Quantum bond vibrations in a C₁₄H₈ skeleton with one four-membered ring, one five-membered ring and two six-membered rings

In a Su–Schrieffer–Heeger model without Coulomb terms, 14 π electrons in all, each of spin ½, move on 14 carbon atoms, bonded along 1–2–3–4–5–6–7–8–9–1, 3–7, 4–14–13–12–11–5, 6–10–11. The one-electron matrix h has −t on each of the 17 bonds, and each t is the coordinate of its own untruncated oscillator, with the potential (t − 1)²/κ and the quantum ω. In units of an unstrained bond's hopping, κ = 0.4 and ω = 0.1. Enclose the ground energy E, counted from the free oscillators' zero-point energy.

Bounds are rounded outwards (lower ones down, upper ones up), and both terms of a bond's energy are rounded so as to lower it. The tables' gaps come from the printed numbers.

At t = 1, det(x + h) = x¹⁴ − 17x¹² + 108x¹⁰ − 2x⁹ − 327x⁸ + 12x⁷ + 499x⁶ − 28x⁵ − 366x⁴ + 30x³ + 105x² − 12x − 4. The occupied Hückel levels are −2.619, −1.970, −1.617, −1.362, −1.049, −0.717, −0.301, which before rounding give −19.271. A Lewis structure that doubles 1–9, 2–3, 4–14, 5–11, 6–10, 7–8, 12–13, at t = 1.4, gives E ≤ −7·2.4 = −16.8.

At any geometry the electrons' energy is at least −tr|X|, with X = h − μ, and tr|X| ≤ tr(A + XA⁻¹X)/2 for every matrix A > 0. That is quadratic in the t's, so H lies above a set of softened harmonic oscillators. For μ = 0 and a diagonal A, each atom adds −A/2. A bond gains −ct², with c the mean of 1/A on its two atoms, and its ground energy is −c/(1 − κc) + (ω/2)(√(1 − κc) − 1).
A = 2, as in McClelland's bound, gives E ≥ −14·1 − 17(0.625 + 0.0053) = −24.7151. Better, take A = 1.8 on the eight atoms with two bonds and 2.2 on the six atoms with three bonds:
five bonds of type 2–2: c = 5/9, 1 − κc = 7/9, energy −0.7143 − 0.006
six bonds of type 2–3: c = 50/99, 1 − κc = 79/99, energy −0.633 − 0.0054
six bonds of type 3–3: c = 5/11, 1 − κc = 9/11, energy −0.5556 − 0.0048
So E ≥ −(8·1.8 + 6·2.2)/2 − 5·0.7203 − 6·0.6384 − 6·0.5604 = −24.5943.

From above, relaxing the bonds to t = 1 + κp, with p the bond order, moves the levels to −3.16, −2.45, −1.99, −1.68, −1.31, −0.92, −0.50, at an elastic cost of 2.379. From the unrounded levels, that determinant gives E ≤ −21.625, and mixing in states with one phonon and one electron–hole pair gives E ≤ −21.662 (30 ms). The unrounded levels' HOMO–LUMO gap goes from 0.454 to 0.844. The tables give upper minus lower bound relative to the upper bound's gain over Hückel, here 2.391. The choice A = |X|, with μ at the Fermi level, makes the inequality exact at one geometry. At the relaxed one its diagonal is 1.66, 1.64, 1.90, 1.93, 1.75, 1.78, 1.93, 1.63, 1.68, 1.37, 1.85, 1.62, 1.67, 1.60. The first two rows are worked above, and each later bound is a separate certificate with a full matrix A.
A | E ≥ | gap
a number | −24.7151 | 128%
by number of bonds | −24.5943 | 123%
|X| with every t ≈ 1.23 | no bound: the oscillators are unstable | undefined
|X| at the relaxed geometry | −21.790 | 5.4%
optimized (30 ms) | −21.787 | 5.2%

At the relaxed geometry the comparison potential touches the true one and is convex, so for classical nuclei that geometry is the global minimum (to 10⁻⁶ in energy). The optimized A leaves frequencies of 0.57 to 0.91 times ω. Against the determinant it loses 0.162, 1.6% of that in the potential's minimum and 98.4% in zero-point energy, while the phonon admixture gains 0.037. Uncertified:
bonds | Hückel p | relaxed t | mean t in the lower bound
1–2 | 0.68 | 1.27 | 1.27
1–9 | 0.64 | 1.26 | 1.25
2–3 | 0.62 | 1.25 | 1.25
3–4 | 0.41 | 1.15 | 1.15
3–7 | 0.54 | 1.23 | 1.22
4–5 | 0.66 | 1.27 | 1.27
4–14 | 0.52 | 1.21 | 1.21
5–6 | 0.24 | 1.07 | 1.08
5–11 | 0.54 | 1.22 | 1.21
6–7 | 0.46 | 1.17 | 1.17
6–10 | 0.76 | 1.33 | 1.32
7–8 | 0.59 | 1.24 | 1.24
8–9 | 0.69 | 1.27 | 1.27
10–11 | 0.29 | 1.09 | 1.10
11–12 | 0.70 | 1.29 | 1.28
12–13 | 0.57 | 1.23 | 1.23
13–14 | 0.74 | 1.30 | 1.29

one change | range of relaxed t | E ≥, relaxed A | E ≥, optimized A | E ≤ | gap
ω = 0.03 | as above | −21.675 | −21.675 | −21.637 | 1.6%
ω = 0.3 | as above | −22.118 | −22.096 | −21.727 | 15%
ω = 0.5 | as above | −22.447 | −22.388 | −21.781 | 24%
ω = 1 | as above | −23.267 | −23.068 | −21.889 | 45%
κ = 0.1 | 1.02 to 1.08 | −19.905 | −19.904 | −19.865 | 6.6%
κ = 0.2 | 1.04 to 1.16 | −20.535 | −20.534 | −20.462 | 6.0%
κ = 0.3 | 1.06 to 1.24 | −21.163 | −21.161 | −21.061 | 5.6%
κ = 1.2 | 1.15 to 2.08 | unstable | −26.798 | −26.529 | 3.7%
κ = 1.5 | 1.18 to 2.38 | unstable | −28.687 | −28.375 | 3.4%